Bazley's bounds for Hooke's atom

Two electrons in ℝ³ have H = ½(p₁² + p₂² + r₁² + r₂²) + V in oscillator units, with V = 2/r at distance r. In atomic units that is ω = 1/4. E is the lowest level with relative angular momentum 0 (a singlet) and an unexcited centre of mass.

Bounds are rounded outwards (lower ones down, upper ones up). Gaps and other percentages come from the printed numbers.

Write the state as f(r) times the free exp(−r²/4). On f, H = 3 + K + V, and means ⟨…⟩ have the weight r² exp(−r²/2). Here Krᵏ = k rᵏ − k(k + 1) rᵏ⁻², so Kr² = −6 + 2r² and Kr⁴ = −20r² + 4r⁴. ⟨Krᵏ⟩ = 0 and ⟨r⟩ = μ = 2√(2/π) ≈ 1.595769 give ⟨r⁻¹⟩ = (1/2)μ, ⟨r²⟩ = 3, ⟨r³⟩ = 4μ, ⟨r⁴⟩ = 15, ⟨r⁵⟩ = 24μ, ⟨r⁶⟩ = 105, ⟨r⁷⟩ = 192μ, ⟨r⁸⟩ = 945 and ⟨r⁹⟩ = 1920μ.

K has eigenfunctions f₀ = 1, f₁ = 1 − (1/3)r² and f₂ = 1 − (2/3)r² + (1/15)r⁴, at 0, 2 and 4, and ⟨f₁²⟩ = ⟨1 − (2/3)r² + (1/9)r⁴⟩ = 1 − 2 + 5/3 = 2/3 and ⟨f₂²⟩ = ⟨1 − (4/3)r² + (26/45)r⁴ − (4/45)r⁶ + (1/225)r⁸⟩ = 1 − 4 + 26/3 − 28/3 + 21/5 = 8/15. If P projects on the first n, Schwarz's inequality gives Bazley's V ≥ P(PV⁻¹P)⁻¹P. K plus this smaller operator is an n × n matrix with all other levels untouched, so its levels are lower bounds. V⁻¹ = r/2 needs
⟨f₀|r|f₀⟩ = ⟨r⟩ = μ
⟨f₀|r|f₁⟩ = ⟨r − (1/3)r³⟩ = μ − (4/3)μ = −(1/3)μ
⟨f₁|r|f₁⟩ = ⟨r − (2/3)r³ + (1/9)r⁵⟩ = μ − (8/3)μ + (8/3)μ = μ
⟨f₀|r|f₂⟩ = ⟨r − (2/3)r³ + (1/15)r⁵⟩ = μ − (8/3)μ + (8/5)μ = −(1/15)μ
⟨f₁|r|f₂⟩ = ⟨r − r³ + (13/45)r⁵ − (1/45)r⁷⟩ = μ − 4μ + (104/15)μ − (64/15)μ = −(1/3)μ
⟨f₂|r|f₂⟩ = ⟨r − (4/3)r³ + (26/45)r⁵ − (4/45)r⁷ + (1/225)r⁹⟩ = μ − (16/3)μ + (208/15)μ − (256/15)μ + (128/15)μ = μ.
Normalized, V⁻¹ ≈ [[0.7979, −0.3257, −0.07284], [−0.3257, 1.197, −0.4460], [−0.07284, −0.4460, 1.496]], which is inverted before rounding.
n = 1 gives the level 2/(μ) ≈ 1.253 < 2, so E − 3 ≥ 1.253.
For n = 2, inverting and adding K gives [[1.410, 0.384], [0.384, 2.940]], with lowest eigenvalue 2.175 − √(0.765² + 0.384²) ≈ 1.319 < 4, so E − 3 ≥ 1.319.
For n = 3, inverting and adding K gives [[1.4687, 0.4797, 0.2145], [0.4797, 3.0966, 0.3503], [0.2145, 0.3503, 4.7833]], with lowest eigenvalue 1.334 < 6, so E − 3 ≥ 1.333.

From above, ⟨1/r − (1/3)r⟩ = (1/2)μ − (1/3)μ = (1/6)μ and ⟨1/r − (2/3)r + (1/9)r³⟩ = (1/2)μ − (2/3)μ + (4/9)μ = (5/18)μ give the Ritz matrix [[1.5958, 0.6515], [0.6515, 3.3298]], with lowest eigenvalue 2.4628 − √(0.867² + 0.6515²) ≈ 1.378. Here are the bounds on E − 3, with gaps relative to V's shift of this level, about 1.36.
n | lower | upper | gap
1 | 1.253 | 1.596 | 25%
2 | 1.319 | 1.379 | 4.4%
4 | 1.340 | 1.363 | 1.7%
8 | 1.3495 | 1.3587 | 0.68%
16 | 1.3535 | 1.3576 | 0.30%
32 | 1.3554 | 1.3573 | 0.14%
The last step divides the gap by 0.30/0.14 ≈ 2.1 ≈ 2^1.1, and 87% of the rest is the lower bound's, measured from the middle of the final enclosure. Even functions miss the cusp f′(0)/f(0) = 1. Inner projections and Rayleigh–Ritz on 6 powers of r, odd ones included (20 ms), give 1.3570482216 ≤ E − 3 ≤ 1.3570482255. Altogether 4.3570482216 ≤ E ≤ 4.3570482255.